Beyond T2 with three-electron density matrices: 1,2,4-triazine (C₃H₃N₃), (8e, 7o)

The model geometry is planar Cs, with these bond lengths in Å: C1–C2 1.40; C1–N3 1.32; C2–N1 1.32; N1–N2 1.30; C3–N2 1.32; C3–N3 1.33; C1–H1 1.08; C2–H2 1.08; C3–H3 1.08. Angles: N3–C1–C2 120°, N1–C2–C1 121°, C3–N3–C1 115°, H1–C1–C2 123°, H2–C2–C1 123°, H3–C3–N3 117°. H is the Coulomb Hamiltonian of 8 electrons in the 7 natural orbitals of a ¹A′ CASSCF/cc-pVDZ solution, with 17 inner orbitals (17 a′) kept full. This finite model is defined by its integrals in double precision, and its lower bounds say nothing about the continuum.

Orbitals (Cs labels; main atomic weights):
1 (a′): nonbonding; N1 2s 44%, N1 2p 34%
2 (a″): π(C–C, C–N, N–N); N3 2p 19%, C1 2p 18%, N1 2p 17%
3 (a″): π(C–C, C–N); C2 2p 32%, C3 2p 31%, N2 2p 17%
4 (a″): π(N1–N2, C1–N3); N3 2p 30%, N1 2p 28%, N2 2p 22%
5 (a″): π*(C–N, N–N); N1 2p 33%, N3 2p 24%, C1 2p 20%
6 (a″): π*(C–C, C–N); C3 2p 37%, C2 2p 28%, N2 2p 15%
7 (a″): π*(C–C, C–N, N–N); C1 2p 22%, C2 2p 19%, N3 2p 19%

The determinant Φ with occupations |2222000⟩ lies at −278.6629 hartree. E is H's lowest singlet eigenvalue, in millihartree (mEh) from there, and −E will be called the correlation energy. How much of the gap that the two-electron conditions leave do the four three-electron conditions close, and which of them matter?

Energy bounds are rounded outwards (lower ones down, upper ones up). The gaps and percentages that follow come from the printed numbers, except the last sentence's shares, which are rounded to add up to 100%.

⟨H⟩ is linear in the one- and two-electron density matrices (the moments), so its minimum under conditions that every state obeys is a lower bound, here certified in interval arithmetic. The minimizing moments are called the optimum. With annihilators a, occupations n = a†a and their total N, ⟨B†B⟩ ≥ 0 for any linear combination B of monomials aa (D), a†a† (Q) or a†a (G). For aaa (T1) or a†aa (T2), the three-electron terms cancel in ⟨B†B + BB†⟩ ≥ 0. The moments are spin-invariant, and obey the sum rules ⟨X(N − 8)⟩ = ⟨XS_z⟩ = 0 for X = 1 or a†a.

Full CI (280 ¹A′ functions) gives a state Ψ with the leading weights |2222000⟩ 0.876, |2211110⟩ 0.033, |2220200⟩ 0.023, |2202020⟩ 0.020, |2121101⟩ 0.016, |2112011⟩ 0.012. Ψ proves E ≤ −90.5154 and is numerically exact, so a lower bound's gap to that is its own slack. With two-electron moments alone:
conditions | E ≥ | gap | gap over −E | seconds
DQG | −105.26 | 14.7446 | 16% | 0.2
DQG+T1 | −94.56 | 4.0446 | 4.5% | 0.3
DQG+T1+T2 | −91.161 | 0.6456 | 0.71% | 2.5

T1 and T2 each ask only that a sum of two squares be positive. With three-electron moments as further unknowns, each square can be held positive alone: ⟨B†B⟩ ≥ 0 for B of type aaa (D3) and a†a†a† (Q3), which add up to T1, and a†aa (E3) and a†a†a (F3), which add up to T2. The sum rules, now also with X = a†a†aa, tie the 56 electron triples to the 28 pairs. The unknowns grow from 437 to 4,359, and the new conditions are matrices of these sizes, by spatial symmetry.
operators | a′ | a″
D3, Q3, spin 1/2 | 36 | 76
D3, Q3, spin 3/2 | 15 | 20
E3, F3, spin 1/2 | 109 | 234
E3, F3, spin 3/2 | 51 | 96

Each line below adds some of them to DQG+T1+T2. An eigenvalue is the least value of a condition's mean square over B with coefficients of norm 1, and the last column has those below −10⁻⁵ of the conditions left out, at the optimum found. That optimum is uncertified. Its three-electron moments do not enter ⟨H⟩ and need not be unique, so one violated inequality can sometimes be mended at no cost, even where the whole condition cannot.
added | E ≥ | gap over −E | share of the DQG+T1+T2 gap closed | seconds | eigenvalues
D3 and Q3 | −91.140 | 0.69% | 3.3% | 45 | E3 −0.0020, F3 −0.0021
E3 | −90.736 | 0.24% | 66% | 55 | D3 −0.00003, Q3 −0.0010, F3 −0.0013
F3 | −90.6307 | 0.13% | 82% | 56 | D3 −0.00020, Q3 −0.00003, E3 −0.00040
E3 and F3 | −90.5645 | 0.054% | 92% | 62 | Q3 −0.00002
all four | −90.5616 | 0.051% | 93% | 66 | –

With D3 and Q3, the optimum violates F3, for example on orbitals 2 [π(C–C, C–N, N–N)], 4 [π(N1–N2, C1–N3)], 5 [π*(C–N, N–N)], 6 [π*(C–C, C–N)] and 7 [π*(C–C, C–N, N–N)]. Take B₁ = a†₄↑a†₇↑a₂↓, B₂ = a†₅↑a†₆↑a₆↓ and B₃ = a†₂↑a†₄↑a₇↓.
rounded mean of | Ψ | optimum
B₁†B₁ = n₂↓(1−n₄↑)(1−n₇↑) = n₂↓ − n₂↓n₄↑ − n₂↓n₇↑ + n₂↓n₄↑n₇↑ | 0.04271 | 0.04344
B₂†B₂ = (1−n₅↑)(1−n₆↑)n₆↓ | 0.01206 | 0.01230
B₃†B₃ = (1−n₂↑)(1−n₄↑)n₇↓ | 0.00075 | 0.00056
B₁†B₂ = a†₂↓a₇↑a₄↑a†₅↑a†₆↑a₆↓ = −a†₂↓a†₅↑a†₆↑a₇↑a₆↓a₄↑ | 0.00465 | 0.00503
B₁†B₃ = (1−n₄↑)a†₂↑a†₂↓a₇↓a₇↑ | −0.00421 | −0.00467
B₂†B₃ = a†₆↓a₆↑a₅↑a†₂↑a†₄↑a₇↓ = a†₂↑a†₄↑a†₆↓a₇↓a₆↑a₅↑ | 0.00087 | 0.00117
For B = B₁ − B₂ + 6B₃, the last column gives ⟨B†B⟩ = 0.04344 + 0.01230 + 36×0.00056 − 2×0.00503 − 12×0.00467 − 12×0.00117 = −0.00424, against 0.01151 in Ψ. T2 lets this pass, because the optimum's ⟨BB†⟩ is about 33, which makes up for it. Imposing this 3×3 block alone gains next to nothing.

With E3, the optimum violates F3, for example on orbitals 1 [nonbonding], 2 [π(C–C, C–N, N–N)] and 3 [π(C–C, C–N)]. Take B₁ = a†₁↓a†₃↑a₂↓ and B₂ = a†₁↓a†₂↑a₃↓.
rounded mean of | Ψ | optimum
B₁†B₁ = (1−n₁↓)n₂↓(1−n₃↑) = n₂↓ − n₁↓n₂↓ − n₂↓n₃↑ + n₁↓n₂↓n₃↑ | 0.00005 | 0.00002
B₂†B₂ = (1−n₁↓)(1−n₂↑)n₃↓ | 0.00002 | −0.00004
B₁†B₂ = −(1−n₁↓)a†₂↑a†₂↓a₃↓a₃↑ | −0.00001 | −0.00035
The last column's −0.00004 for B₂ is already impossible, and the cross term makes it worse. For B = B₁ + B₂, ⟨B†B⟩ = 0.00002 − 0.00004 − 2×0.00035 = −0.00072, against 0.00005 in Ψ. T2 lets this pass, because the optimum's ⟨BB†⟩ is about 0.041, which makes up for it. Imposing this 2×2 block alone gives E ≥ −90.732, closing 1.8% of the gap of that rung.

The optima can be compared with Ψ. In this selection, n with no arrow counts both spins, and S is an orbital's spin.
rounded mean of | Ψ | all four | DQG+T1+T2 | DQG
n₁ | 1.996 | 1.996 | 1.996 | 1.994
n₂ | 1.956 | 1.956 | 1.955 | 1.945
n₃ | 1.899 | 1.899 | 1.898 | 1.887
n₄ | 1.891 | 1.891 | 1.890 | 1.883
n₅ | 0.117 | 0.117 | 0.118 | 0.128
n₆ | 0.098 | 0.098 | 0.100 | 0.109
n₇ | 0.043 | 0.043 | 0.043 | 0.054
a†₅↑a†₅↓a₄↓a₄↑ | −0.153 | −0.153 | −0.153 | −0.152
a†₆↑a†₆↓a₃↓a₃↑ | −0.143 | −0.143 | −0.143 | −0.144
a†₅↑a†₅↓a₂↓a₂↑ | −0.048 | −0.048 | −0.049 | −0.076
S₄·S₆ | −0.023 | −0.023 | −0.024 | −0.028
S₃·S₅ | −0.023 | −0.023 | −0.024 | −0.028

So −90.5616 ≤ E ≤ −90.5154. The three-electron conditions divide the gap by about 0.6456/0.0462 = 14, for 26 times the run time. What is left is the sum of the certificate's squares in Ψ. In the one found, before rounding, F3 holds 54%, E3 holds 41% and Q3 holds 5%.